A particle in a wavy disc with the harmonics 3, 5 and 6

A hard wall follows (0.8ρ cos t, ρ sin t), with ρ = 1 + 0.05 cos 3t − 0.1 cos 5t − 0.02 cos 6t. Bound the lowest eigenvalue λ of the continuum −∇² inside.

Bounds, including those on the sums u and v, are rounded outwards (lower ones down, upper ones up). Percentages come from the printed bounds.

The area is 0.80516π, so Faber–Krahn gives λ ≥ 7.182. In polar coordinates, these two sums solve −∇²ψ = k²ψ exactly, for k = 2.7 and 2.89:

u = J₀(2.7r) + 0.02 J₁(2.7r) cos θ − 0.33 J₂(2.7r) cos 2θ − 0.04 J₃(2.7r) cos 3θ − 0.19 J₄(2.7r) cos 4θ − 7.1 J₅(2.7r) cos 5θ − 6.1 J₆(2.7r) cos 6θ
v = J₀(2.89r) − 0.02 J₁(2.89r) cos θ − 0.18 J₂(2.89r) cos 2θ − 0.01 J₃(2.89r) cos 3θ − 0.33 J₄(2.89r) cos 4θ − 4.8 J₅(2.89r) cos 5θ − 2.4 J₆(2.89r) cos 6θ

Along the part of the wall that symmetry doesn't repeat, with each term rounded to three decimals and left out if that gives zero:

t | r, θ | u on the wall | v on the wall
0° | 0.744, 0.0° | 0.219 + 0.012 − 0.117 − 0.005 − 0.007 − 0.051 − 0.008 = 0.043 | 0.138 − 0.011 − 0.069 − 0.002 − 0.015 − 0.047 − 0.004 = −0.010
15° | 0.823, 18.5° | 0.099 + 0.010 − 0.105 − 0.004 − 0.003 + 0.004 + 0.005 = 0.006 | 0.014 − 0.010 − 0.061 − 0.001 − 0.006 + 0.003 + 0.003 = −0.058
30° | 0.945, 35.8° | −0.074 + 0.008 − 0.047 + 0.003 + 0.012 + 0.152 + 0.024 = 0.078 | −0.157 − 0.007 − 0.027 + 0.001 + 0.026 + 0.138 + 0.014 = −0.012
45° | 0.938, 51.3° | −0.064 + 0.006 + 0.033 + 0.008 + 0.013 + 0.034 − 0.017 = 0.013 | −0.147 − 0.005 + 0.019 + 0.002 + 0.029 + 0.031 − 0.010 = −0.081
60° | 0.839, 65.2° | 0.074 + 0.005 + 0.087 + 0.007 + 0.002 − 0.074 − 0.013 = 0.088 | −0.011 − 0.004 + 0.051 + 0.002 + 0.004 − 0.068 − 0.007 = −0.033
75° | 0.858, 77.9° | 0.047 + 0.002 + 0.125 + 0.004 − 0.007 − 0.085 + 0.005 = 0.091 | −0.038 − 0.002 + 0.073 + 0.001 − 0.016 − 0.078 + 0.003 = −0.057
90° | 1.020, 90.0° | −0.166 + 0.157 − 0.019 + 0.044 = 0.016 | −0.242 + 0.087 − 0.041 + 0.025 = −0.171
105° | 1.118, 102.1° | −0.266 − 0.001 + 0.146 − 0.007 − 0.017 + 0.273 + 0.022 = 0.150 | −0.328 + 0.001 + 0.079 − 0.002 − 0.036 + 0.245 + 0.012 = −0.029
120° | 1.030, 114.8° | −0.177 − 0.003 + 0.102 − 0.010 + 0.003 + 0.184 − 0.040 = 0.059 | −0.252 + 0.003 + 0.057 − 0.003 + 0.007 + 0.166 − 0.022 = −0.044
135° | 0.874, 128.7° | 0.024 − 0.007 + 0.031 − 0.007 + 0.010 − 0.025 − 0.011 = 0.015 | −0.060 + 0.006 + 0.018 − 0.002 + 0.023 − 0.022 − 0.007 = −0.044
150° | 0.797, 144.2° | 0.137 − 0.009 − 0.040 − 0.002 + 0.007 − 0.070 + 0.009 = 0.032 | 0.053 + 0.009 − 0.024 − 0.001 + 0.015 − 0.065 + 0.005 = −0.008
165° | 0.807, 161.5° | 0.122 − 0.011 − 0.103 + 0.004 − 0.002 − 0.003 + 0.004 = 0.011 | 0.038 + 0.010 − 0.060 + 0.001 − 0.005 − 0.003 + 0.002 = −0.017
180° | 0.824, 180.0° | 0.097 − 0.011 − 0.132 + 0.007 − 0.009 + 0.082 − 0.013 = 0.021 | 0.012 + 0.010 − 0.077 + 0.002 − 0.021 + 0.075 − 0.008 = −0.007

A fine grid with a bound on the second derivative proves u ≥ 0.0060 and v ≤ −0.0054 on the whole wall. As v(0) = 1, a nodal domain of v lies inside, so λ ≤ 2.89² = 8.3521. If u were negative somewhere inside, that nodal domain would have the level 2.7², and so by Faber–Krahn an area of at least 0.7933π. For r ≤ 0.15, |Jₘ(x)| ≤ (x/2)ᵐ/m! gives u ≥ J₀(0.405) − 0.011 > 0. The remaining area 0.78266π is too small. So u is positive, and by Barta λ ≥ 2.7² = 7.29. Linear programs for the coefficients, which must leave a margin for the gaps in the grid, give:

highest order | lower | upper | gap/upper | time
0 | 4.6 | 10.5 | 56% | 0.2 s
1 | 4.89 | 9.72 | 50% | 0.5 s
2 | 6.17 | 9.12 | 32% | 0.4 s
4 | 6.17 | 9.10 | 32% | 0.5 s
7 | 7.40 | 8.20 | 9.8% | 0.8 s
11 | 7.61 | 8.01 | 5.0% | 1.1 s
17 | 7.71 | 7.90 | 2.4% | 1.6 s

The best lower bound, 7.71, beats Faber–Krahn by 7.4%.